Local energies for a lattice exciton on a star with four arms

The bonds ⟨ij⟩ are 1–2, 1–3, 1–4, 1–5. An electron hops with amplitude −t and a hole with −t′. They have energy U on the same site and V on bonded sites. Enclose the lowest eigenvalue E₀ for
  (a) t = 3; t′ = 1; U = −12; V = −1
  (b) t = 2; t′ = 4; U = −3; V = −1
  (c) t = 1; t′ = 3; U = −8; V = −2

Bounds are rounded outwards (lower ones down, upper ones up). Percentages come from the rounded numbers as printed.

(a) Let ψ depend on the particles' sites, in the order named. No off-diagonal element is positive, so by Perron–Frobenius some ground state is nonnegative and has every symmetry. Up to the site permutations (2 3 4 5) and (2 3), the amplitudes (with their weights) are ψ₁ on [1,1] (1), ψ₂ on [1,2] (4), ψ₃ on [2,1] (4), ψ₄ on [2,2] (4), ψ₅ on [2,3] (12). The weight w counts the configurations that share an amplitude. H is symmetric for the squared norm Σ wψ², and ⟨H⟩ = Σ wψ(Hψ)/Σ wψ². On the amplitudes, H acts as
  (Hψ)₁ = −12ψ₁ − 4ψ₂ − 12ψ₃
  (Hψ)₂ = −ψ₁ − ψ₂ − 3ψ₄ − 9ψ₅
  (Hψ)₃ = −3ψ₁ − ψ₃ − ψ₄ − 3ψ₅
  (Hψ)₄ = −3ψ₂ − ψ₃ − 12ψ₄
  (Hψ)₅ = −3ψ₂ − ψ₃
The row sums are −28, −14, −8, −16, −4, so E₀ ≥ −28 (Gershgorin).

For any positive ψ, the lowest level is a weighted average of the entry-by-entry ratios Hψ/ψ, as the overlap of ψ with that nonnegative ground state shows. So the least ratio is a lower bound (Barta), while ⟨H⟩ is an upper bound. ψ = (4, 1, 1, 1, 1) gives Hψ = (−64, −17, −17, −16, −4), with ratios −16, −17, −17, −16, −4. The least gives E₀ ≥ −17, and ⟨H⟩ = (−256 − 68 − 68 − 64 − 48)/(16 + 4 + 4 + 4 + 12) = −63/5 = −12.6.

ψ = (17, 3, 4, 4, 1) gives Hψ = (−264, −41, −62, −61, −13), with ratios of about −15.53, −13.67, −15.5, −15.25, −13. The least gives E₀ ≥ −264/17 ≥ −15.5295, and ⟨H⟩ = (−4488 − 492 − 992 − 976 − 156)/(289 + 36 + 64 + 64 + 12) = −2368/155 ≤ −15.2774.

ψ = (69, 10, 16, 14, 3) gives Hψ = (−1060, −148, −246, −214, −46), with ratios of about −15.36, −14.8, −15.375, −15.29, −15.33. The least gives E₀ ≥ −123/8 = −15.375, and ⟨H⟩ = (−73140 − 5920 − 15744 − 11984 − 1656)/(4761 + 400 + 1024 + 784 + 108) = −5164/337 ≤ −15.3234.

Hence −15.375 ≤ E₀ ≤ −15.3234, a gap of 1.6% of the trial energy's depth below the best unsymmetrized configuration (at −12). Numerically (uncertified) E₀ ≈ −15.3254, so the lower bound has 96% of the slack.

(b) Now
  (Hψ)₁ = −3ψ₁ − 16ψ₂ − 8ψ₃
  (Hψ)₂ = −4ψ₁ − ψ₂ − 2ψ₄ − 6ψ₅
  (Hψ)₃ = −2ψ₁ − ψ₃ − 4ψ₄ − 12ψ₅
  (Hψ)₄ = −2ψ₂ − 4ψ₃ − 3ψ₄
  (Hψ)₅ = −2ψ₂ − 4ψ₃
The row sums are −27, −13, −19, −9, −6, so E₀ ≥ −27.

ψ = (4, 2, 2, 1, 1) gives Hψ = (−60, −26, −26, −15, −12), with ratios −15, −13, −13, −15, −12. The least gives E₀ ≥ −15, and ⟨H⟩ = (−240 − 208 − 208 − 60 − 144)/(16 + 16 + 16 + 4 + 12) = −215/16 = −13.4375.

ψ = (20, 9, 9, 5, 4) gives Hψ = (−276, −123, −117, −69, −54), with ratios of about −13.8, −13.67, −13, −13.8, −13.5. The least gives E₀ ≥ −69/5 = −13.8, and ⟨H⟩ = (−5520 − 4428 − 4212 − 1380 − 2592)/(400 + 324 + 324 + 100 + 192) = −4533/335 ≤ −13.5313.

ψ = (74, 33, 31, 18, 14) gives Hψ = (−998, −449, −419, −244, −190), with ratios of about −13.49, −13.61, −13.52, −13.56, −13.57. The least gives E₀ ≥ −449/33 ≥ −13.6061, and ⟨H⟩ = (−73852 − 59268 − 51956 − 17568 − 31920)/(5476 + 4356 + 3844 + 1296 + 2352) ≤ −13.5398.

Hence −13.6061 ≤ E₀ ≤ −13.5398, a gap of 0.63% of the trial energy's depth below the best unsymmetrized configuration (at −3). Numerically E₀ ≈ −13.5400, so the lower bound has over 99% of the slack.

(c) Now
  (Hψ)₁ = −8ψ₁ − 12ψ₂ − 4ψ₃
  (Hψ)₂ = −3ψ₁ − 2ψ₂ − ψ₄ − 3ψ₅
  (Hψ)₃ = −ψ₁ − 2ψ₃ − 3ψ₄ − 9ψ₅
  (Hψ)₄ = −ψ₂ − 3ψ₃ − 8ψ₄
  (Hψ)₅ = −ψ₂ − 3ψ₃
The row sums are −24, −9, −15, −12, −4, so E₀ ≥ −24.

ψ = (6, 2, 2, 2, 1) gives Hψ = (−80, −27, −25, −24, −8), with ratios of about −13.33, −13.5, −12.5, −12, −8. The least gives E₀ ≥ −27/2 = −13.5, and ⟨H⟩ = (−480 − 216 − 200 − 192 − 96)/(36 + 16 + 16 + 16 + 12) = −37/3 ≤ −12.3333.

ψ = (12, 4, 3, 3, 1) gives Hψ = (−156, −50, −36, −37, −13), with ratios of about −13, −12.5, −12, −12.33, −13. The least gives E₀ ≥ −13, and ⟨H⟩ = (−1872 − 800 − 432 − 444 − 156)/(144 + 64 + 36 + 36 + 12) = −926/73 ≤ −12.6849.

ψ = (87, 28, 19, 18, 7) gives Hψ = (−1108, −356, −242, −229, −85), with ratios of about −12.74, −12.71, −12.74, −12.72, −12.14. The least gives E₀ ≥ −242/19 ≥ −12.7369, and ⟨H⟩ = (−96396 − 39872 − 18392 − 16488 − 7140)/(7569 + 3136 + 1444 + 1296 + 588) ≤ −12.7049.

Hence −12.7369 ≤ E₀ ≤ −12.7049, a gap of 0.68% of the trial energy's depth below the best unsymmetrized configuration (at −8). Numerically E₀ ≈ −12.7062, so the lower bound has 96% of the slack.